Consistent marginals for a spin-½ Heisenberg strip with three sites, one triangle and one square per cell

Each cell n ∈ ℤ has spins aₙ, bₙ and cₙ of length ½ (ħ = 1), and

H = Σₙ [aₙ·bₙ + aₙ·cₙ + 0.5 (aₙ·aₙ₊₁ + bₙ·cₙ) + cₙ·aₙ₊₂].

Bound the ground-state energy per cell, e, by requiring a cluster's density matrix to look translation invariant.

Gaps and percentages come from the printed, rounded numbers, unless stated otherwise.

On the consecutive sites b₁, c₁, a₂, b₂, c₂, a₃ (written b₁…a₃), sharing each term equally among its copies gives

K = a₂·b₂ + a₂·c₂ + (1/2) a₂·a₃ + (1/4) (b₁·c₁ + b₂·c₂) + c₁·a₃,

whose translates add up to H. The sectors of K begin at −1.706 for total spin 0 (5 multiplets), −1.732 for 1 (9), −0.737 for 2 (5) and 1 for 3 (1). So e ≥ −1.732 (bounds are verified and rounded outwards). Averaged over translations, the true state has the same reduced density matrix (marginal) on b₁c₁a₂ and b₂c₂a₃, and minimizing ⟨K⟩ under that condition raises the bound to −1.574. To see what matters, each row below requires one more operator to have the same mean on all its copies in the cluster. Each was picked for its gain and simplicity, from up to 13 tried at that step.

operator | copies' means in the previous optimal density matrix | e ≥ | part of the full gain so far | lost if only this row is dropped (from unrounded values)
bₙ·cₙ | −0.14, 0.25 | −1.587 | 92% | 92%
bₙ·aₙ₊₁ | 0.25, 0.12 | −1.577 | 98% | 8%
cₙ·aₙ₊₁ | 0.127, 0.065 | −1.574 | 100% | 2%

The multipliers of these conditions add terms that cancel between translates. Rounded, they give the certificate

K′ = a₂·b₂ + a₂·c₂ + 0.5 a₂·a₃ − 0.5 b₁·c₁ + b₂·c₂ + c₁·a₃ + 0.1 b₁·a₂ − 0.1 b₂·a₃ + 0.1 c₁·a₂ − 0.1 c₂·a₃.

The sectors of K′ begin at −1.577 for total spin 0, −1.5782 for 1, −0.798 for 2 and 1 for 3. The lowest is a root of 800λ³ + 2040λ² + 1296λ + 109. So e ≥ −1.579. The last row's −1.574 uses the multipliers before rounding, in a separate certificate.

On c₁…c₃, equal shares give −1.409, and equal marginals on c₁…c₂ and c₂…c₃ give −1.219.

operator | copies' means in the previous optimal density matrix | e ≥ | part of the full gain so far | lost if only this row is dropped (from unrounded values)
bₙ·cₙ | 0.25, −0.75 | −1.331 | 41% | 21%
aₙ·bₙ | −0.49, −0.29 | −1.320 | 47% | 53%
aₙ·cₙ | −0.61, −0.26 | −1.219 | 100% | 53%

Rounded, the multipliers of these conditions give

K″ = a₃·b₃ + a₃·c₃ + 0.5 a₂·a₃ + 0.5 b₃·c₃ + c₁·a₃.

The cluster also holds b₂ and c₂, which this operator leaves free but the sectors count. The sectors of K″ begin at −(1 + √15)/4 ≈ −1.2182 for total spin ½, −(1 + √15)/4 ≈ −1.2182 for 3/2, −(1 + √15)/4 ≈ −1.2182 for 5/2 and 1 for 7/2. So e ≥ −1.219.

Matrix-product states of bond dimension χ give e ≤ −1.031 (χ = 2), −1.139 (χ = 4), −1.146 (χ = 8), −1.151 (χ = 16) and −1.153 (χ = 32). The best product state found has −0.750, so the correlation energy is about 0.403. The table's three lower bounds impose no condition, equal means for the terms of H, and equal marginals. The gap from the third to −1.153 is given relative to the correlation energy.

best cluster tried of each length | states | no condition | terms of H | marginals | gap | time
c₁…a₃ | 32 | −1.650 | −1.650 | −1.649 | 123% | 0.04 s
b₁…a₃ | 64 | −1.732 | −1.587 | −1.574 | 104% | 0.06 s
c₁…c₃ | 128 | −1.409 | −1.219 | −1.219 | 16% | 0.03 s
c₁…a₄ | 256 | −1.365 | −1.204 | −1.198 | 11% | 0.05 s
b₁…a₄ | 512 | −1.480 | −1.202 | −1.193 | 9.9% | 0.1 s
a₁…a₄ | 1024 | −1.422 | −1.197 | −1.190 | 9.2% | 0.3 s
c₁…a₅ | 2048 | −1.302 | −1.194 | −1.187 | 8.4% | 1 s
a₁…c₄ | 4096 | −1.356 | −1.193 | −1.187 | 8.4% | 7 s

Hence −1.187 ≤ e ≤ −1.153. The lower bound comes from the marginals on c₁…a₅, by a separate certificate that is not printed. On a₁…c₄, operators outside H close 15% of the gap left at −1.193.

uncertified mean | optimum on 6 spins | on 12 | trial state
aₙ·bₙ | −0.194 | −0.418 | −0.454
aₙ·cₙ | −0.695 | −0.374 | −0.323
aₙ·aₙ₊₁ | −0.131 | −0.184 | −0.173
bₙ·cₙ | 0.153 | 0.220 | 0.206
cₙ·aₙ₊₂ | −0.695 | −0.412 | −0.392
bₙ·aₙ₊₁ | 0.151 | 0.204 | 0.174
cₙ·aₙ₊₁ | 0.119 | 0.191 | 0.183

The optimum has entropy under 0.01 bits on b₁…a₃ but 2.75 on b₁c₁a₂, a drop that no translation-invariant state can have. On a₁…c₄ the drop is 1.8 bits.

With coefficient g on O = aₙ·bₙ + aₙ·cₙ + cₙ·aₙ₊₂, equal marginals within a₁…a₄ and freshly optimized trial states with χ ≤ 16 give:

g | e ≥ | e ≤ | product state | gap | ⟨O⟩ at the optimum | in the trial state
0.25 | −0.639 | −0.609 | −0.317 | 10% | −0.116 | −0.118
0.5 | −0.693 | −0.667 | −0.427 | 11% | −0.579 | −0.509
1 | −1.190 | −1.151 | −0.750 | 9.7% | −1.200 | −1.171
1.5 | −1.795 | −1.742 | −1.125 | 8.6% | −1.216 | −1.186
2 | −2.404 | −2.336 | −1.500 | 8.1% | −1.220 | −1.192